Relaxation rate of a facilitated spin chain with a softened constraint

In equilibrium the sites of an infinite chain independently hold 0 or 1, with probabilities 1/3 and 2/3. Site i is redrawn at rate 1 if at least one of the sets {i − 1, i + 1}, {i − 1, i + 2}, {i + 1, i + 2} and {i + 2, i + 3} holds only 1's, and at rate 1/10 otherwise. Bound the generator's gap Δ.

All bounds are rounded outwards (lower ones down, upper ones up). The percentage width comes from the printed bounds, as does the percentage after “at least”, which is rounded down.

Minus the generator is H = Σhᵢ, where hᵢ = g(1 − average over site i), and the rate g depends on the context, which is written with a dot for that site. Comparison with independent sites gives Δ ≥ 1/10.

On 2 free sites (in parentheses) between fixed ones, the slowest blocks of H are
0(00,01,10,11)000 (and 1 more with this spectrum): [[4,−2,−2,0], [−1,3,0,−2], [−1,0,3,−2], [0,−1,−1,2]]/30, eigenvalues 0, 1/10 (×2), 1/5
0(00,01,10,11)010 (and 2 more with this spectrum): [[4,−2,−2,0], [−1,3,0,−2], [−1,0,21,−20], [0,−1,−10,11]]/30, characteristic polynomial x(10x − 1)(100x² − 120x + 17), eigenvalues 0, 1/10, (6 − √19)/10, (6 + √19)/10
0(00,01,10,11)011: [[22,−20,−2,0], [−10,12,0,−2], [−1,0,21,−20], [0,−1,−10,11]]/30, eigenvalues 0, 1/10, 1, 11/10
0(00,01,10,11)100 (and 2 more with this spectrum): [[4,−2,−2,0], [−1,21,0,−20], [−1,0,21,−20], [0,−10,−10,20]]/30, characteristic polynomial x(10x − 7)(10x² − 15x + 2), eigenvalues 0, (15 − √145)/20, 7/10, (15 + √145)/20
1(00,01,10,11)011 (and 2 more with this spectrum): [[22,−20,−2,0], [−10,30,0,−20], [−1,0,21,−20], [0,−10,−10,20]]/30, eigenvalues 0, 1/2, 1, 8/5

On 3 free sites, the slowest blocks of H are
0(000,001,010,011,100,101,110,111)000 (and 1 more with this spectrum): [[6,−2,−2,0,−2,0,0,0], [−1,5,0,−2,0,−2,0,0], [−1,0,5,−2,0,0,−2,0], [0,−1,−1,22,0,0,0,−20], [−1,0,0,0,5,−2,−2,0], [0,−1,0,0,−1,22,0,−20], [0,0,−1,0,−1,0,4,−2], [0,0,0,−10,0,−10,−1,21]]/30, characteristic polynomial x(10x − 1)(5x − 1)(50x² − 45x + 6)(500x³ − 900x² + 305x − 26), eigenvalues 0, 1/10, 0.135, (9 − √33)/20, 1/5, …
1(000,001,010,011,100,101,110,111)000 (and 1 more with this spectrum): [[6,−2,−2,0,−2,0,0,0], [−1,23,0,−2,0,−20,0,0], [−1,0,23,−2,0,0,−20,0], [0,−1,−1,22,0,0,0,−20], [−1,0,0,0,5,−2,−2,0], [0,−10,0,0,−1,31,0,−20], [0,0,−10,0,−1,0,13,−2], [0,0,0,−10,0,−10,−1,21]]/30, eigenvalues 0, 1/10, 0.161, 0.228, 0.539, …

Upper bounds. A test function Σₓe^(ikx)uₓ gives Δ ≤ f/S, its Dirichlet form over its variance, per site. Below, [w] is 1 where the string w occurs and 0 elsewhere. For u = [000] at k = 0, f sums probability × rate × |change|² over one direction of each move that contributes: 00(1→0)00 2/243 × 1/30 × 9; 00(1→0)010 4/729 × 1/30 × 4; 00(1→0)011 8/729 × 1/3 × 4; 00(1→0)10 4/243 × 1/30 × 1; 00(1→0)11 8/243 × 1/3 × 1; 10(1→0)00 4/243 × 1/30 × 4; 10(1→0)010 8/729 × 1/30 × 1; 10(1→0)011 16/729 × 1/3 × 1; 1(1→0)00 4/81 × 1/30 × 1. S is the Fourier sum of the covariances at all distances, and both come from unrounded values. The best few distinct bounds from each length of string, with k the best multiple of π/2 or π/3 for each u:
u | mean | covariance at distance 0, 1, … | k | S | f | Δ ≤
[0] | 1/3 | 2/9 | 0 | 2/9 | 73/405 | 73/90
[00] | 1/9 | 8/81, 2/81 | 0 | 4/27 | 16/135 | 4/5
[01] | 2/9 | 14/81, −4/81 | π | 22/81 | 101/405 | 101/110
[000] | 1/27 | 26/729, 8/729, 2/729 | 0 | 46/729 | 149/3645 | 149/230
[100] | 2/27 | 50/729, −4/729, −4/729 | π/2 | 58/729 | 253/3645 | 253/290
[0000] | 1/81 | 80/6561, 26/6561, 8/6561, 2/6561 | 0 | 152/6561 | 100/6561 | 25/38
[00000] | 1/243 | 242/59049, 80/59049, 26/59049, 8/59049, … | 0 | 158/19683 | 0.005626 | 0.701
[000000] | 1/729 | 0.00137, 0.000455, 80/531441, 26/531441, … | 0 | 0.00272 | 0.00206 | 0.758
Optimizing u on 2, 3, 7, 9 sites (2, 4, 64, 256 parameters, 0.6 s) gives Δ ≤ 0.729, 0.564, 0.400, 0.395 at k = 0.

Lower bounds. Let εₘ be the least nonzero level of m consecutive terms with the worst fixed boundary. Terms more than 3 apart commute, so their products are ≥ 0, and ‖h‖ ≤ 1. Squaring the block and adding its translates, as Knabe did, then gives Δ ≥ (mεₘ − 3²)/(m − 3), which no length below makes positive. More flexibly, a semidefinite program makes Σᵢⱼhᵢhⱼ/(m − |i − j|) − γΣhᵢ/m + Y⊗1 − 1⊗Y ≥ 0 on the block, where Y acts on the excited states of m − 1 terms, within each class of strings that they connect. Over all translates Y cancels and only distant products are missing, so H² ≥ γH and Δ ≥ γ.
m | largest matrix | εₘ ≥ | that boundary | unknowns in Y | γ | seconds
4 | 16 | 1/10 | 0…000 | 448 | 0.266 | 0.2
5 | 32 | 1/10 | 0…000 | 1920 | 0.341 | 2
6 | 64 | 1/10 | 0…000 | 7936 | 0.375 | 51
7 | 128 | 0.099999 | 0…000 | – | not run | 0.1
8 | 256 | 0.099999 | 0…000 | – | not run | 0.5

What mattered at m = 5. Each version of that inequality is limited by a worst block state (uncertified), whose products at distance 0, 1, … add up to about the best γ, in units of its energy. With Y = 0 it has 52, 14, 16, 15, 3% of its energy on successive terms (averaged over degenerate states), whereas Y forces equal shares.
version | % of its energy in the leading contexts | products by distance | γ
Y = 0 | 0·111: 22, 0·011: 22, 1·111: 15, 1·011: 6, the rest: 35 | 0.7720, 0.0790, −0.4650, −0.3487, 0.0209 | 0.0581
no products beyond distance 3 | 0·000: 26, 0·010: 15, 0·100: 15, 0·001: 12, the rest: 32 | 0.238, 0.039, −0.024, 0.018 | 0.270
full | 0·000: 24, 0·001: 12, 0·010: 12, 0·100: 10, the rest: 42 | 0.350, 0.045, −0.091, −0.021, 0.059 | 0.341

So 0.375 ≤ Δ ≤ 0.395, a width of 5.1% of the upper bound. The level ε₈ ≤ 0.100001, with ≈0, ≈0, ≈0, ≈0, ≈0, ≈0, ≈0, 100% of its energy on successive terms (averaged over its degenerate states), lies at least 73% below Δ: the ends put it inside the bulk gap.